Certified correlations of a spin-½ Heisenberg strip with two sites and two triangles per cell

Each cell n ∈ ℤ has spins aₙ and bₙ of length ½ (ħ = 1), and

H = Σₙ [aₙ·bₙ + aₙ·aₙ₊₁ + aₙ·bₙ₊₁ + bₙ·aₙ₊₁].

Bound the mean of O = aₙ·bₙ₊₁, averaged over n, in every ground state, and then other correlations.

Bounds, including those on probabilities, are rounded outwards (lower ones down, upper ones up). Widths and probabilities come from the printed bounds.

The spectrum of O runs from −0.75 to 0.25. A matrix-product state of bond dimension χ = 48 has energy at most U = −0.9529 per cell. A ground state of H is a trial state for H + tΣₙO, so if that operator's energy is at least L(t), then t⟨O⟩ ≥ L(t) − U.

For t = 2, that operator is the sum of the translates of

K = 0.2 a₂·b₂ + 0.8 a₃·b₃ + a₂·a₃ + 3 a₂·b₃ + b₁·a₂.

The sectors of K begin at −2.332 for total spin ½, −2.3463 for 3/2 and 1.5 for 5/2. The lowest is a root of 50λ⁴ − 207λ² + 158λ − 5. So ⟨O⟩ ≥ (−2.347 + 0.9529)/2 ≥ −0.698.

For t = −1, take

K = a₁·b₁ + a₁·a₂ + b₁·a₂.

The cluster also holds b₂, which this operator leaves free but the sectors count. For total spin 0, with a₁ + b₁ of length 0 or 1, the matrix is [[−3/4, 0], [0, −3/4]]. The sectors of K begin at −0.75 for total spin 0, −0.75 for 1 and 0.75 for 2. So ⟨O⟩ ≤ (−0.75 + 0.9529)/(−1) ≤ −0.202.

Averaged over translations, any state's density matrix on the consecutive sites b₁, a₂, b₂, a₃, b₃, a₄, b₄, a₅, b₅, a₆ (written b₁…a₆) has equal marginals on its first and last eight spins. Minimizing the energy over all such matrices, at round values of t picked with hindsight from the optimization below, gives:

t | L(t) | ⟨O⟩
−0.5 | −0.820 | ≤ −0.265
−0.2 | −0.8990 | ≤ −0.269
−0.1 | −0.9334 | ≤ −0.195
0.1 | −1.0160 | ≥ −0.631
0.2 | −1.0642 | ≥ −0.557
0.5 | −1.235 | ≥ −0.565

With t optimized for each side, and shown rounded, the interval closes as follows. Each row rests on separate certificates, which are not printed. At infinite t, H drops out, which leaves a bound on O alone, such as an end of its spectrum. Widths are fractions of the operator's spectral range.

best cluster tried of each length, by L(0) | L(0) | best t (lower, upper) | ⟨O⟩ | width | time
a₁…b₂ | −1.50001 | ∞, −1.0 | −0.75 to −0.202 | 55% | 0.05 s
b₁…b₃ | −1.085 | 1.43, −1.0 | −0.685 to −0.202 | 48% | 0.04 s
b₁…a₄ | −1.050 | 1.176, −0.695 | −0.678 to −0.216 | 46% | 0.05 s
b₁…b₄ | −1.022 | 0.90, −0.58 | −0.668 to −0.234 | 43% | 0.06 s
a₁…b₄ | −1.021 | 0.90, −0.58 | −0.668 to −0.234 | 43% | 0.1 s
b₁…b₅ | −0.977 | 0.34, −0.328 | −0.557 to −0.277 | 28% | 0.3 s
b₁…a₆ | −0.973 | 0.297, −0.302 | −0.547 to −0.280 | 27% | 0.8 s

Without any U, b₁…a₆ allows −0.75 to 0.25; with U = −0.562 (χ = 1), −0.75 to 0.164; with U = −0.809 (χ = 2), −0.740 to −0.059; with U = −0.937 (χ = 4), −0.592 to −0.236; with U = −0.95 (χ = 8), −0.556 to −0.271.

The same method bounds other means. The last two columns, from the density matrix that gives L(0) and from the trial state, are uncertified.

operator | spectral range | proved on b₁…a₆ | width | at L(0) | trial state
aₙ·bₙ | 1 | −0.530 to 0.054 | 58% | −0.219 | −0.417
aₙ·aₙ₊₁ | 1 | −0.181 to 0.226 | 41% | 0.067 | 0.179
aₙ·bₙ₊₁ | 1 | −0.547 to −0.280 | 27% | −0.413 | −0.358
bₙ·bₙ₊₁ | 1 | −0.053 to 0.226 | 28% | 0.120 | 0.186
bₙ·aₙ₊₂ | 1 | −0.228 to 0.100 | 33% | −0.043 | −0.090
aₙ·aₙ₊₂ | 1 | 0.075 to 0.220 | 15% | 0.164 | 0.118
bₙ·bₙ₊₂ | 1 | 0.072 to 0.220 | 15% | 0.164 | 0.119
bₙ·aₙ₊₃ | 1 | −0.273 to −0.008 | 27% | −0.166 | −0.076
aₙ·aₙ₊₃ | 1 | −0.168 to 0.204 | 37% | 0.030 | 0.058

These averages over n have consequences. The spins aₙ and bₙ₊₁ are entangled for at least some n, as −0.28 < −0.25, the limit for separable states, and form a singlet with mean probability 53.0 to 79.7%. The signs of ⟨aₙ·bₙ⟩, ⟨aₙ·aₙ₊₁⟩, ⟨bₙ·bₙ₊₁⟩, ⟨bₙ·aₙ₊₂⟩ and ⟨aₙ·aₙ₊₃⟩ stay open.